Spin conditions in density-matrix bounds: GeAs at 3.6 Å, (9e, 8o)

The bond is stretched from 2.14 to 3.6 Å. H is the Coulomb Hamiltonian of 9 electrons in the 8 natural orbitals of a ²B₁ CASSCF/cc-pVDZ solution, with 28 inner orbitals (14 a₁, 2 a₂, 6 b₁, 6 b₂) kept full. This finite model is defined by its integrals in double precision, and its lower bounds say nothing about the continuum.

Orbitals (C2v labels; main atomic weights):
1 (a₁): As 4sσ
2 (a₁): Ge 4sσ
3 (a₁): σ; As 4p 54%, Ge 4p 46%
4 (b₂): π; As 4p 52%, Ge 4p 48%
5 (b₁): As 4pπ
6 (b₂): π*; Ge 4p 52%, As 4p 48%
7 (a₁): σ*; Ge 4p 54%, As 4p 45%
8 (b₁): Ge 4pπ

The determinant Φ with occupations |22221000⟩ and unpaired spins up lies at −4309.2951 hartree. E is H's lowest doublet eigenvalue, in millihartree (mEh) from there, and −E will be called the correlation energy. How much does each way of imposing the spin tighten the lower bound, and can the bounds order the doublet and the quartet of this H?

Energy bounds are rounded outwards (lower ones down, upper ones up). The gaps and percentages that follow come from the printed numbers.

⟨H⟩ is linear in the one- and two-electron density matrices (the moments), so its minimum under conditions that every state obeys is a lower bound, here certified in interval arithmetic. The minimizing moments are called the optimum. With annihilators a, occupations n = a†a and their total N, ⟨B†B⟩ ≥ 0 for any linear combination B of monomials aa (D), a†a† (Q) or a†a (G). For aaa (T1) or a†aa (T2), the three-electron terms cancel in ⟨B†B + BB†⟩ ≥ 0. T2′ is ⟨B†B + CC†⟩ ≥ 0, where C is of type a†aa and B adds single annihilators to it.

Full CI (588 ²B₁ functions) gives a state Ψ with the leading weights |22221000⟩ 0.335, |22201200⟩ 0.189, |22211100⟩ 0.156, |22111110⟩ 0.089, |22021020⟩ 0.056, |22121010⟩ 0.048 and occupations 1.999, 1.964, 1.559, 1.179, 1.000, 0.821, 0.442, 0.037. With such a weight, Φ may lie well above the Hartree–Fock determinant, which would make relative gaps look smaller. Ψ proves E ≤ −181.887 and is numerically exact, so a lower bound's gap to that is its own slack. The lowest quartet (⁴B₁, led by |22211100⟩ 0.605, |22011120⟩ 0.116) is at most −176.011 and the lowest sextet (⁶B₁, led by |22111110⟩ 0.981, |20111112⟩ 0.016) is at most −157.5.

With only ⟨X(N − 9)⟩ = 0, for X = 1 or a†a, every spin is admitted. ⟨X(S_z − 1/2)⟩ = 0 admits every S ≥ 1/2. ⟨S²⟩ = 3/4 can also be put on spin-averaged moments. One can also fix ⟨S²⟩ together with any S_z of the doublet. In the top component, S_z = 1/2, which is Ψ's and has 5 ↑ and 4 ↓ electrons, ⟨S₋S₊⟩ = 3/4 − 1/2×3/2 = 0, so ⟨XS₊⟩ = 0 as well.

Lower bounds on E, with gaps over the correlation energy (– was not run):
imposed | moments | DQG | DQG+T1 | DQG+T1+T2′ | seconds | ⟨S²⟩ at DQG
no spin | 352 | −193.61 (6.4%) | −186.98 (2.8%) | −182.642 (0.42%) | 0.09/0.2/1.4 | 0.51
S², averaged | 352 | −193.57 (6.4%) | −186.83 (2.7%) | −182.642 (0.42%) | 0.09/0.2/1.3 | 0.75
S_z = 1/2 alone | 876 | −191.79 (5.4%) | −185.49 (2.0%) | – | 0.4/0.9 | 1.10
S², S_z = 1/2, S₊ | 876 | −191.19 (5.1%) | −185.22 (1.8%) | −182.384 (0.27%) | 0.4/0.9/6.3 | 0.75

The top component closes 20% of the averaged DQG gap.

With S_z = 1/2 alone, the DQG optimum breaks ⟨XS₊⟩ = 0 for X = a†₅↓a₅↑.
term of XS₊ | Ψ | that optimum
a†₁↑a†₅↓a₅↑a₁↓ | 0.000 | 0.000
a†₂↑a†₅↓a₅↑a₂↓ | 0.000 | −0.009
a†₃↑a†₅↓a₅↑a₃↓ | −0.028 | −0.027
a†₄↑a†₅↓a₅↑a₄↓ | −0.061 | −0.016
n₅↓ − n₅↑n₅↓ | 0.181 | 0.242
a†₅↓a†₆↑a₆↓a₅↑ | −0.062 | 0.000
a†₅↓a†₇↑a₇↓a₅↑ | −0.029 | −0.021
a†₅↓a†₈↑a₈↓a₅↑ | 0.000 | −0.011
sum | 0.001 (0 before rounding) | 0.158

Even in the top component, the DQG optimum violates T1, for example on orbitals 3 [σ], 5 [As 4pπ] and 7 [σ*]. Take B₁ = a₅↓a₃↓a₃↑ and B₂ = a₇↓a₅↑a₃↓ (braces are anticommutators).
rounded mean of | Ψ | DQG
{B₁†, B₁} = n₃↑n₃↓n₅↓ + (1−n₃↑)(1−n₃↓)(1−n₅↓) = 1 − n₃↑ − n₃↓ − n₅↓ + n₃↑n₃↓ + n₃↑n₅↓ + n₃↓n₅↓ | 0.219 | 0.243
{B₂†, B₂} = n₃↓n₅↑n₇↓ + (1−n₃↓)(1−n₅↑)(1−n₇↓) | 0.087 | 0.032
{B₁†, B₂} = −[n₃↓ + (1−n₃↓)]a†₃↑a†₅↓a₇↓a₅↑ = −a†₃↑a†₅↓a₇↓a₅↑ | −0.132 | −0.122
In the last column the cross term's size exceeds the Cauchy–Schwarz limit √(0.243×0.032) = 0.088. For B = B₁ + 2B₂, ⟨B†B + BB†⟩ = 0.243 + 4×0.032 − 4×0.122 = −0.117, against 0.039 in Ψ. Alone, this 2×2 block gives E ≥ −191.15, closing 0.4% of the gap.

There too, the DQG optimum violates T2, for example on orbitals 3 [σ], 5 [As 4pπ] and 7 [σ*]. Take B₁ = a†₅↑a₃↓a₃↑ and B₂ = a†₅↓a₇↓a₃↓.
rounded mean of | Ψ | DQG
{B₁†, B₁} = n₃↑n₃↓(1−n₅↑) + (1−n₃↑)(1−n₃↓)n₅↑ = n₅↑ + n₃↑n₃↓ − n₃↑n₅↑ − n₃↓n₅↑ | 0.218 | 0.245
{B₂†, B₂} = n₃↓(1−n₅↓)n₇↓ + (1−n₃↓)n₅↓(1−n₇↓) | 0.087 | 0.029
{B₁†, B₂} = −[n₃↓ + (1−n₃↓)]a†₃↑a†₅↓a₇↓a₅↑ = −a†₃↑a†₅↓a₇↓a₅↑ | −0.132 | −0.122
In the last column the cross term's size exceeds the Cauchy–Schwarz limit √(0.245×0.029) = 0.084. For B = B₁ + 2B₂, ⟨B†B + BB†⟩ = 0.245 + 4×0.029 − 4×0.122 = −0.127, against 0.038 in Ψ. Alone, this 2×2 block gives E ≥ −191.15, closing 0.4% of the gap.

With averaged moments, the DQG optimum violates T1, for example on orbitals 2 [Ge 4sσ], 4 [π], 6 [π*] and 8 [Ge 4pπ]. Take B₁ = a₈↑a₆↑a₂↑ and B₂ = a₈↑a₄↑a₂↑.
rounded mean of | averaged Ψ | DQG
{B₁†, B₁} = n₂↑n₆↑n₈↑ + (1−n₂↑)(1−n₆↑)(1−n₈↑) = 1 − n₂↑ − n₆↑ − n₈↑ + n₂↑n₆↑ + n₂↑n₈↑ + n₆↑n₈↑ | 0.001 | −0.003
{B₂†, B₂} = n₂↑n₄↑n₈↑ + (1−n₂↑)(1−n₄↑)(1−n₈↑) | 0.001 | −0.005
{B₁†, B₂} = [n₂↑n₈↑ − (1−n₂↑)(1−n₈↑)]a†₆↑a₄↑ = −(1 − n₂↑ − n₈↑)a†₆↑a₄↑ | 0.000 | −0.017
The last column's −0.005 for B₂ is already impossible, and the cross term makes it worse. For B = B₁ + B₂, ⟨B†B + BB†⟩ = −0.003 − 0.005 − 2×0.017 = −0.042, against 0.002 in the averaged Ψ.

The quartet is bounded with averaged moments and ⟨S²⟩ = 15/4. With the top component's bounds and the two trial energies, that encloses its height above the doublet.
conditions | quartet ≥ | at least | at most
DQG | −190.53 | −190.53 − (−181.887) = −8.643 | −176.011 − (−191.19) = 15.179
DQG+T1 | −180.13 | −180.13 − (−181.887) = 1.757 | −176.011 − (−185.22) = 9.209
DQG+T1+T2′ | −176.789 | −176.789 − (−181.887) = 5.098 | −176.011 − (−182.384) = 6.373
DQG+T1 proves that the doublet is the lower of the two in these orbitals, and the last rung pins the splitting to a width of 1.275, or 22% of the trial energies' difference.